Casimir bounds for Ni₁₂ as a tube of 4 stacked triangles

All 12 sites are Ni²⁺ (s = 1). H = Σ J Sᵢ·Sⱼ over 21 bonds (model values, cm⁻¹):
J = 12 on 1–4, 2–5, 3–6, 4–7, 5–8, 6–9, 7–10, 8–11, 9–12
J = 8 on 1–2, 1–3, 2–3, 4–5, 4–6, 5–6, 7–8, 7–9, 8–9, 10–11, 10–12, 11–12
Bound E₀, the lowest of its 531,441 energies, by splitting H into solvable pieces.

Bounds are rounded outwards (lower ones down, upper ones up). Gaps, the slack and its shares come from the printed numbers.

If H is a sum of pieces, E₀ is at least the sum of their lowest eigenvalues. S(A) sums the spins on the sites A, so S(A)² = Σ s(s+1) + 2Σ Sᵢ·Sⱼ. Two such spins of sizes a and b, coupled to c (written a ⊗ b → c), have S(A)·S(B) = [c(c+1) − a(a+1) − b(b+1)]/2. Images are under the 12 symmetries generated by (2 3)(5 6)(8 9)(11 12), (1 2)(4 5)(7 8)(10 11) and (1 10)(2 11)(3 12)(4 7)(5 8)(6 9).

Minimizing each bond, E₀ ≥ −12×8×1×(1 + 1) − 9×12×1×(1 + 1) = −408. That would need S₄·S(1,5,6,7) = −4×2 = −8, below its minimum −5.

A star is a site with some of its neighbours. A linear program shares the couplings among stars:
  4 S₁·S(2,3,4) ≥ −4×1×(3 + 1) = −16 [6 images]
  3 S₄·S(1,5,7) ≥ −3×1×(3 + 1) = −12 [12 images]
  S₄·S(1,5) ≥ −1×(2 + 1) = −3 [12 images]
Pairs in several pieces get their full J: 2×4 = 8 on 1–2; 4 + 2×3 + 2×1 = 12 on 1–4; 2×3 + 2×1 = 8 on 4–5; 4×3 = 12 on 4–7 (and pairs equivalent by symmetry). So E₀ ≥ −6×16 − 12×12 − 12×3 = −276. Triangles such as S(1,2,3)² gain nothing. Bicliques such as S(1,5)·S(2,4) gain nothing.

S(A)², S(B)² and S(A)·S(B) commute, so mixed pieces are solvable too, bonded or not:
  −(56/275) S(1,4)·S(5,8,9) + (84/275) S(1,4)² is least at 1 ⊗ 3 → 4: −(56/275)×3 + (84/275)×2 = 0 [12 images]
  (1344/275) S₄·S(1,5,6,7) + (168/275) S(1,5,6,7)² is least at 1 ⊗ 4 → 3: (1344/275)×(−5) + (168/275)×20 = −672/55 [6 images]
  −(224/275) S₄·S(2,3,5,8) + (56/275) S(2,3,5,8)² is least at 1 ⊗ 2 → 3: −(224/275)×2 + (56/275)×6 = −112/275 [12 images]
  (192/55) S₁·S(2,3,4) + (32/55) S(2,3,4)² is least at 1 ⊗ 3 → 2: (192/55)×(−4) + (32/55)×12 = −384/55 [6 images]
  −(24/25) S(1,4)·S(2,5) + (177/550) S(1,4)² + (177/550) S(2,5)² is least at 0 ⊗ 0 → 0: −(24/25)×0 + (177/550)×0 + (177/550)×0 = 0 [6 images]
  (82/275) S₄·S(1,7) − (56/55) S(1,7)² is least at 1 ⊗ 2 → 1: (82/275)×(−3) − (56/55)×6 = −1926/275 [6 images]
Pairs in several pieces get their full J: 2×192/55 + 64/55 + 2×112/275 − 24/25 = 8 on 1–2; 1344/275 + 192/55 + 2×177/275 + 2×168/275 + 2×112/275 + 82/275 = 12 on 1–4; 336/275 + 64/55 + 112/275 − 56/275 − 2×224/275 − 24/25 = 0 on 1–5; 336/275 + 2×112/275 − 112/55 = 0 on 1–7; 112/275 − 2×56/275 = 0 on 1–8; 2×1344/275 + 336/275 − 2×56/275 − 2×224/275 − 24/25 = 8 on 4–5; 2×1344/275 + 4×112/275 + 2×82/275 = 12 on 4–7; 2×336/275 − 4×56/275 − 2×224/275 = 0 on 4–8 (and pairs equivalent by symmetry). Subtract the squares' s(s+1) terms, (2076/55)×2 = 4152/55. So E₀ ≥ −6×672/55 − 12×112/275 − 6×384/55 − 6×1926/275 − 4152/55 = −1188/5.

Any state's mean energy bounds E₀ from above. A collinear state with 2, 3, 4, 8, 9, 10 down frustrates 2–3, 5–6, 8–9, 11–12 and gives −9×12 − 8×8 + 4×8 = −140. In a coupled state Sᵢ acts as gᵢS(A) (projection theorem), with g = 1 at first. Joining A to B adds the energy K times the product S(A)·S(B), where K = Σ J gᵢgⱼ over the bonds between them:
  Align S(1,5) to 2: g = 1/2.
  Align S(3,9) to 2: g = 1/2.
  Align S(6,12) to 2: g = 1/2.
  Align S(8,10) to 2: g = 1/2.
  S(3,9) with S(6,12), 2 ⊗ 2 → 0: product (0 − 6 − 6)/2 = −6, K = 3×12×(1/2)×(1/2) = 9, energy −54.
  S(8,10) with S₁₁, 2 ⊗ 1 → 1: product (2 − 6 − 2)/2 = −3, K = 12×(1/2) + 8×(1/2) = 10, energy −30; g scales by (6 − 3)/2 = 3/2 and −1/2.
  S₄ with S(8,10,11), 1 ⊗ 1 → 2: product (6 − 2 − 2)/2 = 1, K = 0, energy 0; g scales by 1/2 and 1/2.
  S(1,5) with S₂, 2 ⊗ 1 → 1: product (2 − 6 − 2)/2 = −3, K = 8×(1/2) + 12×(1/2) = 10, energy −30; g scales by (6 − 3)/2 = 3/2 and −1/2.
  S(1,2,5) with S₇, 1 ⊗ 1 → 2: product (6 − 2 − 2)/2 = 1, K = 0, energy 0; g scales by 1/2 and 1/2.
  S(1,2,5,7) with S(4,8,10,11), 2 ⊗ 2 → 0: product (0 − 6 − 6)/2 = −6, K = 2×12×(3/8)×(1/2) + 2×8×(3/8)×(1/2) + 12×(3/8)×(3/8) + 12×(1/2)×(1/2) = 12.1875, energy −73.125.
So E₀ ≤ −54 − 2×30 − 73.125 = −187.125, with S = 0.

method | certified E₀ | relative gap to −210.84
21 bonds | ≥ −408.00 | 94%
+ 90 stars | ≥ −276.00 | 31%
+ 4 triangles | ≥ −276.00 | 31%
+ 9 bicliques | ≥ −276.00 | 31%
48 pieces as above | ≥ −237.60 | 13%
SDP, ⟨O†O⟩ ≥ 0 for O linear in the spins (10 moments, <0.1 s) | ≥ −312.01 | 48%
SDP, O quadratic (232 moments, 0.2 s) | ≥ −217.16 | 3.0%
collinear | ≤ −140.00 | 34%
coupled | ≤ −187.12 | 11%
matrix-product state (80 multiplets kept, S = 0, 1 s) | ≤ −210.84 | 0

Uncertified ⟨Sᵢ·Sⱼ⟩, averaged over images, in the matrix-product state (coupled state in brackets): −0.663 (−0.500) on 1–2, −1.522 (−1.375) on 1–4, −0.561 (−0.375) on 4–5, −1.180 (−1.281) on 4–7. The last split's slack, −210.84 + 237.6 = 26.76, divides among its pieces by how far their means in that state (from unrounded correlations) exceed their minima:
piece | mean | minimum | share with images
(1344/275) S₄·S(1,5,6,7) + (168/275) S(1,5,6,7)² | −11.25 | −672/55 | 22%
(192/55) S₁·S(2,3,4) + (32/55) S(2,3,4)² | −6.10 | −384/55 | 20%
−0.96 S(1,4)·S(2,5) + (177/550) S(1,4)² + (177/550) S(2,5)² | 0.86 | 0 | 19%
−(224/275) S₄·S(2,3,5,8) + (56/275) S(2,3,5,8)² | −0.03 | −112/275 | 17%
−(56/275) S(1,4)·S(5,8,9) + (84/275) S(1,4)² | 0.31 | 0 | 14%
(82/275) S₄·S(1,7) − (56/55) S(1,7)² | −6.62 | −1926/275 | 9%
Rounding makes the shares total 101%.